Ising model on the breathing kagome lattice, with J₁, J₂, J₃ and Y

The infinite breathing kagome lattice has sites (0,0), (2,0), (0,2), repeated with periods (5,0) and (0,5), with metric R² = x² + xy + y². Each site has a spin σ = ±1, and H = Σ J σᵢσⱼ + Σ Y σᵢσⱼσₖσₗ, counting each pair once, with couplings labelled by symmetry class. Y acts on every image of the 4-site cluster (−3,0), (0,0), (2,0), (0,2) (2 per site).

class | R² | example | pairs per site
1 | 4 | (0,0) to (2,0) | 1
2 | 9 | (−3,0) to (0,0) | 1
3 | 19 | (−3,0) to (0,2) | 2

Bound the ground-state energy per site, E₀, for (J₁, J₂, J₃, Y) = (4, −1, −1, 1), (4, −2, −1, 1), (−6, −1, 1, 1) and (5, −1, 1, 1).

With spatial averages C = ⟨σᵢσⱼ⟩ and U = ⟨σᵢσⱼσₖσₗ⟩, the energy per site is E = J₁C₁ + J₂C₂ + 2J₃C₃ + 2YU. An inequality that holds in every state of a small cluster can be averaged over all the cluster's symmetry images. That makes it a linear constraint on these moments in any configuration, periodic or not. Below, a, b, c, … are the values on a cluster's sites, in order, and brackets give the classes of their pairs. Each step adds a constraint that the last optimum violates, and minimizes E again. The steps were picked from a wider search, with the final certificate known.

For (4, −1, −1, 1), E = 4C₁ − C₂ − 2C₃ + 2U. Term by term, E ≥ −9 at the moments (C₁, C₂, C₃, U) = (−1, 1, 1, −1).
On the equilateral triangle a (0,0), b (2,0), c (0,2) [all pairs in class 1], ⟨(a+b+c)²⟩ = 3 + 6C₁ ≥ 1, as the sum is odd, so L₁ = 1 + 3C₁ ≥ 0. It was −2 at the last optimum; now linear programming gives E ≥ −19/3 at (−1/3, 1, 1, −1).
On the triangle a (−3,0), b (0,0), c (0,2) [bc in class 1; ab in 2; ac in 3], (b+c−a)² ≥ 1 gives L₂ = 1 + C₁ − C₂ − C₃ ≥ 0. It was −4/3; now E ≥ −5 at (−1/3, −1/3, 1, −1).
On a (−3,0), b (0,0), c (2,0), d (0,2), add these lines, whose means follow the arrows:
  −bc → −C₁
  −ad → −C₃
  abcd → U
Over 2⁴ states the least sum is −1, so L₃ = 1 − C₁ − C₃ + U ≥ 0. It was −2/3; now E ≥ −13/3 at (−1/3, 1/3, 1/3, −1).
On a (0,−3), b (−3,0), c (0,0), d (2,0), e (0,2), add:
  ab → C₂
  acde + bcde → 2U
Over 2⁵ states the least sum is −1, so L₄ = 1 + C₂ + 2U ≥ 0. It was −2/3; now E ≥ −11/3 at (−1/3, 1, −1/3, −1).
The certificate is E + 11/3 = (2/3)L₁ + 2L₂ + L₄, in which no term is negative. From above, a search of periodic cells suggests σ = +1 only where x − y ≡ 0, 7, 8 mod 15 (9-site cell). Per cell 6 of 9, 6 of 9 and 0 of 18 pairs are antiparallel, and the moments are (−1/3, −1/3, 1, −1/3), so E₀ = −11/3.
Relative to the ordering energy (a uniformly random configuration’s energy minus this one’s), 11/3, the gap went 145%, 73%, 36%, 18%, 0, and dropping one constraint reopens it to 36% (L₁), 36% (L₂) or 18% (L₄). The simpler choice of σ = −1 only where y ≡ 0, 7 mod 10 (6-site cell) has moments (−1/3, 1, −1/3, −1/3), so the certificate's nonzero term is L₄ = 4/3, and it lies 4/3 above the lower bound.

For (4, −2, −1, 1), E = 4C₁ − 2C₂ − 2C₃ + 2U. With L₁ to L₄, E ≥ −14/3 at (−1/3, 1, −1/3, −1).
On the sites of L₃, add:
  −cd → −C₁
  −ab → −C₂
  abcd → U
Over 2⁴ states the least sum is −1, so L₅ = 1 − C₁ − C₂ + U ≥ 0. It was −2/3; now E ≥ −38/9 at (−1/3, 5/9, 1/9, −7/9).
On a (−3,0), b (0,0), c (2,0), d (−5,2), e (0,2), f (0,5), add:
  ad → C₁
  af − df → 0, in a further class 6, with R² = 49
  2(abce + bcef) → 4U
Over 2⁶ states the least sum is −3, so L₆ = 3 + C₁ + 4U ≥ 0. It was −4/9; now E ≥ −4 at (−1/3, 2/3, 0, −2/3).
The certificate is E + 4 = (1/2)L₁ + 2L₂ + (1/2)L₆. Take σ = −1 only where 3x − y ≡ 0, 1, 5, 8, 11, 13, 16, 20, 23, 25, 28, 36 mod 40 (24-site cell). Per cell 16 of 24, 4 of 24 and 24 of 48 pairs are antiparallel, which matches the optimum, so E₀ = −4.
Relative to the ordering energy, 4, the gap went 17%, 5.6%, 0, and dropping one constraint reopens it to 25% (L₁), 50% (L₂) or 5.6% (L₆). For general couplings the multipliers are (4J₁ − 5J₂ + 18J₃ − 2Y)/12 on L₁, −2J₃ on L₂, 2J₃ − J₂ on L₅ and (J₂ − 2J₃ + 2Y)/4 on L₆. Varying Y alone, the proof holds for 0 ≤ Y ≤ 4. Below 0 the structure is beaten by σ = +1 only where x − y ≡ 0, 7, 8 mod 15 (9-site cell), with moments (−1/3, −1/3, 1, −1/3).

For (−6, −1, 1, 1), E = −6C₁ − C₂ + 2C₃ + 2U. With L₁ to L₆, E ≥ −25/3 at (1, −1/3, −1, −1/3).
On the sites of L₂, (a−b+c)² ≥ 1 gives L₇ = 1 − C₁ − C₂ + C₃ ≥ 0. It was −2/3; now E ≥ −7 at (1, −1/3, −1/3, −1/3).
The certificate is E + 7 = L₄ + 2L₇ + 4(1 − C₁). Take σ = −1 only where y ≡ 0 mod 2 (6-site cell). Per cell 0 of 6, 4 of 6 and 8 of 12 pairs are antiparallel, which matches the optimum, so E₀ = −7.
Relative to the ordering energy, 7, the gap went 19%, 0, and dropping one constraint reopens it to 29% (L₄) or 19% (L₇). For general couplings the multipliers are (J₂ + 2J₃ + 2Y)/3 on L₄, (2Y − 2J₂ − 4J₃)/3 on L₅, 2J₃ on L₇ and (2J₂ − 3J₁ − 2J₃ − 2Y)/3 on (1 − C₁). Varying J₃ alone, the proof holds for 0 ≤ J₃ ≤ 1.

For (5, −1, 1, 1), E = 5C₁ − C₂ + 2C₃ + 2U. With L₁ to L₇, E ≥ −16/3 at (−1/3, 1/3, −1, −2/3).
On (5,0), (0,2), (2,5) [all pairs in class 3], (a+b+c)² ≥ 1 gives L₈ = 1 + 3C₃ ≥ 0. It was −2; now E ≥ −13/3 at (−1/3, 2/3, −1/3, −2/3).
On the sites of L₃, add:
  bc → C₁
  ad → C₃
  abcd → U
Over 2⁴ states the least sum is −1, so L₉ = 1 + C₁ + C₃ + U ≥ 0. It was −1/3; now E ≥ −4 at (−1/3, 1, −1/3, −1/3).
The certificate is E + 4 = (5/3)L₁ + L₅ + (1/3)L₈ + L₉. Take σ = −1 only where y ≡ 0, 7 mod 10 (6-site cell). Per cell 4 of 6, 0 of 6 and 8 of 12 pairs are antiparallel, which matches the optimum, so E₀ = −4.
Relative to the ordering energy, 4, the gap went 33%, 8.3%, 0, and dropping one constraint reopens it to 33% (L₁) or 8.3% (L₉). Dropping just L₅ or L₈ costs nothing. As U = −1/3 − (1/3)L₁ − (1/3)L₈ + L₉, any configuration within ε of E₀ has −1/3 − ε ≤ U ≤ −1/3 + ε.

The searches whose results were kept took 0.8 s.